Second-order bounds on the occupation of π₄ in NH₂CHCHCHNH

C₃H₆N₂ is the planar all-trans zigzag NH₂–CH–CH–CH–NH, numbered 1 to 5 in that order. Its chain bonds lie in the yz plane at ±30° to +y, with the even atoms towards +z, and all its angles are 120°, with the zigzag continued by the H on N5. It has N1–C2 = 1.37, C2–C3 = 1.36, C3–C4 = 1.45, C4–N5 = 1.28, N–H = 1.01 and C–H = 1.09 Å. Ĥ is the Coulomb Hamiltonian of 6 π electrons (32 more are frozen) in 5 orbitals: π₁² π₂² π₃² of Hartree–Fock (RHF) in cc-pVDZ, and the 2 virtual π combinations closest to the STO-3G space. Its rounded integrals define a finite-basis problem, not the continuum one. Energies are in Eh, with totals counted from E(RHF) = −225.969 Eh. The Fock levels are π₁ −0.514 (51% on N1), π₂ −0.437, π₃ −0.289 (39% on C3), π₄ 0.228 (36% on C2) and π₅ 0.394 (32% each on C3 and C4). Percentages are uncertified weights of orbitals on atoms and, below, of vectors in excitations i → a of the RHF determinant (only the largest are listed).

ψ is the lowest of 50 ¹A′ states (in Cs), and A is the occupation of π₄, the number of electrons in that orbital. Operators are projected on these states. Enclose ⟨A⟩ in ψ with a width quadratic in the error of the trial states φ: the normalized Møller–Plesset wavefunctions through a given order. A sharp floor under the second level may be used. Bounds are rounded outwards. Widths are taken from the printed bounds; other table entries, intermediate steps and diagnostics use unrounded values.

As exceptions, shares of the width and ratios quoted in the text come from the printed numbers. The bound s on the sine of φ's angle to ψ is rounded up.

The one-electron matrix of A has the rounded eigenvalues 0 (×4), 1. Filling the unrounded ones from either end with 3 pairs gives A₋ = 0 ≤ A ≤ A₊ = 2. The second ¹A′ level (83% π₃ → π₄), rounded down, is β = 0.284. A verified Cholesky factorization of Ĥ − β plus a rank-one term proves that only ψ lies below it (this step needs the whole matrix, and is not timed below). Let E and a be the means in φ, r = (Ĥ − E)φ, σ = ‖r‖ and f = (A − a)φ. By Temple and Eckart, the sine of φ's angle to ψ is at most s = σ/√(σ² + (β − E)²).

For x ⊥ φ, subtracting [Ĥ, |x⟩⟨φ| − |φ⟩⟨x|] from A leaves ⟨A⟩ unchanged since ψ is an eigenstate (the hypervirial theorem). In φ, the mean becomes a′ = a − 2⟨r, x⟩ and the spread ρ = ‖f − Kx‖, where K is Ĥ − E projected off φ. Splitting ψ along and across φ then puts ⟨A⟩ between a′ ∓ 2sρ + s²(A∓ − a′ ∓ 2σ‖x‖), and solving Kx ≈ f removes the term linear in s.

Order 4 has E = −0.0488 and σ = 0.01127, so s = 0.01127/√(0.01127² + 0.3328²) ≈ 0.0339. It has a = 0.07489, ‖f‖ = 0.3442 and ⟨r, f⟩ = −0.00203. On f, K has mean 0.72779 and root mean square 0.76421, so the best multiple is x = (0.72779/0.76421²) f = 1.25 f, with ρ = 0.3442×√(1 − (0.72779/0.76421)²) ≈ 0.105. With x minimizing ρ among m vectors f, Kf, …:
m | ms | ρ | ‖x‖ | a′ | 2sρ | lower | upper
0 | – | 0.344 | 0 | 0.07489 | 0.0233 | 0.051 | 0.101
1 | 0.8 | 0.105 | 0.429 | 0.07996 | 0.00711 | 0.072 | 0.090
2 | 2 | 0.0546 | 0.509 | 0.08163 | 0.00369 | 0.0778 | 0.0876
4 | 3 | 0.0104 | 0.575 | 0.08241 | 0.000706 | 0.0815 | 0.0854
8 | 5 | 0.000438 | 0.581 | 0.08250 | 2.96×10⁻⁵ | 0.0823 | 0.0848
16 | 7 | 6.82×10⁻⁷ | 0.581 | 0.08251 | 4.61×10⁻⁸ | 0.0823 | 0.0848

At m = 8 the bounds are 0.08250 − 2.96×10⁻⁵ − 0.00115×(0.083 + 0.013) and 0.08250 + 2.96×10⁻⁵ + 0.00115×(1.917 + 0.013). The two terms in ρ are then 2.4% of the width, against 93% at m = 0. The last x is 44% π₃² → π₄², 11% π₃ → π₄ and 11% π₂ π₃ → π₄², and its largest contributions to a′ − a are 0.0017 (π₃² → π₄²), 0.00097 (π₂ π₃ → π₄²) and 0.00068 (π₂ π₃ → π₄ π₅).

Diagonalization gives 0.0828463, from which these errors are counted. Each row uses the first m within 15% of its best width, and the last column divides its width by 0.0828, the distance from RHF's 0 to the uncertified true 0.0828 (A₋ or A₊ marks a bound no better than that):
φ | dimension | σ | s | error of a | of the last a′ | width at m = 0 | m used | lower | upper | relative width
RHF | 1 | 0.196 | 0.569 | −0.083 | −0.083 | 0.65 | 0 | A₋ | 0.65 | 7.9
order 1 | 28 | 0.0842 | 0.253 | −0.057 | −0.019 | 0.26 | 4 | 0.05 | 0.20 | 1.8
order 2 | 50 | 0.0415 | 0.125 | −0.032 | −0.0051 | 0.16 | 8 | 0.075 | 0.109 | 0.41
order 3 | 50 | 0.0216 | 0.0648 | −0.016 | −0.0014 | 0.093 | 8 | 0.0810 | 0.0897 | 0.11
order 4 | 50 | 0.0113 | 0.0339 | −0.0080 | −0.00034 | 0.050 | 8 | 0.0823 | 0.0848 | 0.030
order 6 | 50 | 0.00291 | 0.00875 | −0.0016 | −1.9×10⁻⁵ | 0.014 | 8 | 0.08281 | 0.08299 | 0.0022
order 8 | 50 | 0.000693 | 0.00209 | −0.00023 | −1.2×10⁻⁶ | 0.0031 | 16 | 0.0828447 | 0.0828534 | 0.00011

For RHF the commutator gains less than 15%. From order 1 to order 8, s falls 120-fold, the plain width 84-fold and the corrected one 17000-fold. The largest changes of occupation from RHF are π₁ −0.017, π₂ −0.050, π₃ −0.064, π₄ +0.083 and π₅ +0.047 (uncertified).

Changing N1–C2 from 1.37 Å, with new orbitals, order 8 gives:
N1–C2 | RHF | range | s | m | ρ | a′ | lower | upper
1.20 Å | 0 | [0, 2] | 0.0019 | 16 | 9.8×10⁻⁷ | 0.0680084 | 0.0680081 | 0.0680150
1.50 Å | 0 | [0, 2] | 0.0022 | 16 | 6.8×10⁻⁷ | 0.0911939 | 0.0911934 | 0.0912025
1.60 Å | 0 | [0, 2] | 0.0022 | 16 | 6.8×10⁻⁷ | 0.0957258 | 0.0957253 | 0.0957345

So ⟨A⟩ rises at each step from 1.20 Å to 1.60 Å.